The magnetization curve of a spin-(½, ½, 3/2) Heisenberg strip with three sites and one pentagon per cell

Each cell n ∈ ℤ has spins aₙ, bₙ and cₙ of lengths ½, ½ and 3/2 (ħ = 1), and

H = H₀ − h Sᶻ_total, with H₀ = Σₙ [0.5 aₙ·bₙ + aₙ·cₙ + cₙ·aₙ₊₁ + bₙ·bₙ₊₁].

Bound M, the ground state's Sᶻ per cell, for h ≥ 0.

Bounds on energies, M and h are rounded outwards (lower ones down, upper ones up). Widths come from the printed bounds.

Let e(h) be the ground-state energy per cell. At h = 2.8, the translates of

K = 0.2 a₁·b₁ + 0.3 a₂·b₂ + 0.8 a₁·c₁ + 0.2 a₂·c₂ + c₁·a₂ + b₁·b₂ − 1.4 aᶻ₁ − 1.4 aᶻ₂ − 1.3 bᶻ₁ − 1.5 bᶻ₂ − 2.7 cᶻ₁ − 0.1 cᶻ₂

add up to H. The lowest sectors of K begin at −5.746 for total Sᶻ = 1 (46 states), −5.914 for 2 (32), −6.0615 for 3 (17) and −6.052 for 4 (6). So e(2.8) ≥ −6.062.

Below, L ≤ e comes in the same way from clusters of up to eight spins, with the best added operator that cancels between translates. These are separate certificates, which are not printed, and L(2.8) = −6.0367 improves on the bound from K. A matrix-product state with ⟨H₀⟩ ≤ ε and magnetization m (both rounded safely) gives e ≤ U = ε − hm, rounded up. Reversing all spins shows that M ≥ 0 for h > 0. A ground state at h is a trial state at h′, so (h′ − h)M ≤ U(h) − L(h′), and the best h′ on each side gives the last column. A cluster certificate proves M = 2.5 for h > 4.203.

h | ε | m | U | L | proved M
0 | −2.4197 | 0.3567 | −2.4197 | −2.51 | within ±1.18
0.4 | −2.4092 | 1.073 | −2.8384 | −2.916 | 0.82 to 1.22
0.8 | −2.3727 | 1.1331 | −3.2791 | −3.366 | 0.96 to 1.27
1.2 | −2.2959 | 1.2091 | −3.7468 | −3.83 | 1.03 to 1.37
1.6 | −2.1238 | 1.3301 | −4.2519 | −4.295 | 1.11 to 1.46
2 | −1.8321 | 1.5 | −4.8321 | −4.8353 | 1.34 to 1.51
2.4 | −1.8321 | 1.5 | −5.4321 | −5.4355 | 1.492 to 1.512
2.8 | −1.8321 | 1.5 | −6.0321 | −6.0367 | 1.496 to 1.580
3.2 | −1.3874 | 1.6407 | −6.6376 | −6.664 | 1.50 to 1.87
3.6 | −0.457 | 1.916 | −7.3546 | −7.383 | 1.72 to 2.12
4 | 0.5166 | 2.1715 | −8.1694 | −8.199 | 1.96 to 2.39
4.4 | 1.875 | 2.5 | −9.125 | −9.125 | 2.5

The trial energy −1.8321 − 1.5h exceeds L(2) by at most 0.0032 and L(2.8) by at most 0.0046, so 1.5 − 0.0032/(h − 2) ≤ M ≤ 1.5 + 0.0046/(2.8 − h) in between. For 2.2 ≤ h ≤ 2.6, this keeps M within 1.484 to 1.523, where 3/2 is 3/5 of saturation. The trial state at h = 2 has, averaged over n, ⟨aᶻₙ⟩ = −0.370, ⟨bᶻₙ⟩ = 0.490, ⟨cᶻₙ⟩ = 1.380, ⟨aₙ·bₙ⟩ = −0.281, ⟨aₙ·cₙ⟩ = −0.965, ⟨cₙ·aₙ₊₁⟩ = −0.965 and ⟨bₙ·bₙ₊₁⟩ = 0.239.

At h = 2.4, the rows 2 and 2.8 give (−4.8353 + 5.4321)/0.4 ≤ M ≤ (−5.4321 + 6.0367)/0.4. That interval depends on the cluster (a run of sites in the order a₁, b₁, c₁, a₂, …) as follows. The row a₁…c₂ beats the −6.062 of K on the same cluster, because K has only simple weights and no other added operator.

best of up to three clusters of each length, by the sum of both L | L(2) | L(2.8) | M(2.4) | width, as a part of saturation | time
a₁…b₂ | −4.961 | −6.088 | 1.17 to 1.64 | 19% | 0.09 s
a₁…c₂ | −4.859 | −6.059 | 1.43 to 1.57 | 5.6% | 0.3 s
a₁…a₃ | −4.8356 | −6.037 | 1.491 to 1.513 | 0.88% | 1 s
first table (up to 8 spins) | −4.8353 | −6.0367 | 1.492 to 1.512 | 0.80% | 6 s

The rounded table can't prove an exactly flat plateau, but it limits how wide one can be. A state of magnetization M has ⟨H₀⟩ ≥ L + hM for every row of the first table. To be a ground state it must lie at or below every trial energy, which is possible only between the fields listed here for chosen values of M.

M | ⟨H₀⟩ ≥ | lowest h | highest h
1/2 | −2.51 | 0 | (−2.4092 + 2.51)/(1.073 − 0.5) ≤ 0.18
3/2 | −1.8353 | (−1.8353 + 2.1238)/(1.5 − 1.3301) ≥ 1.69 | (−1.3874 + 1.8353)/(1.6407 − 1.5) ≤ 3.19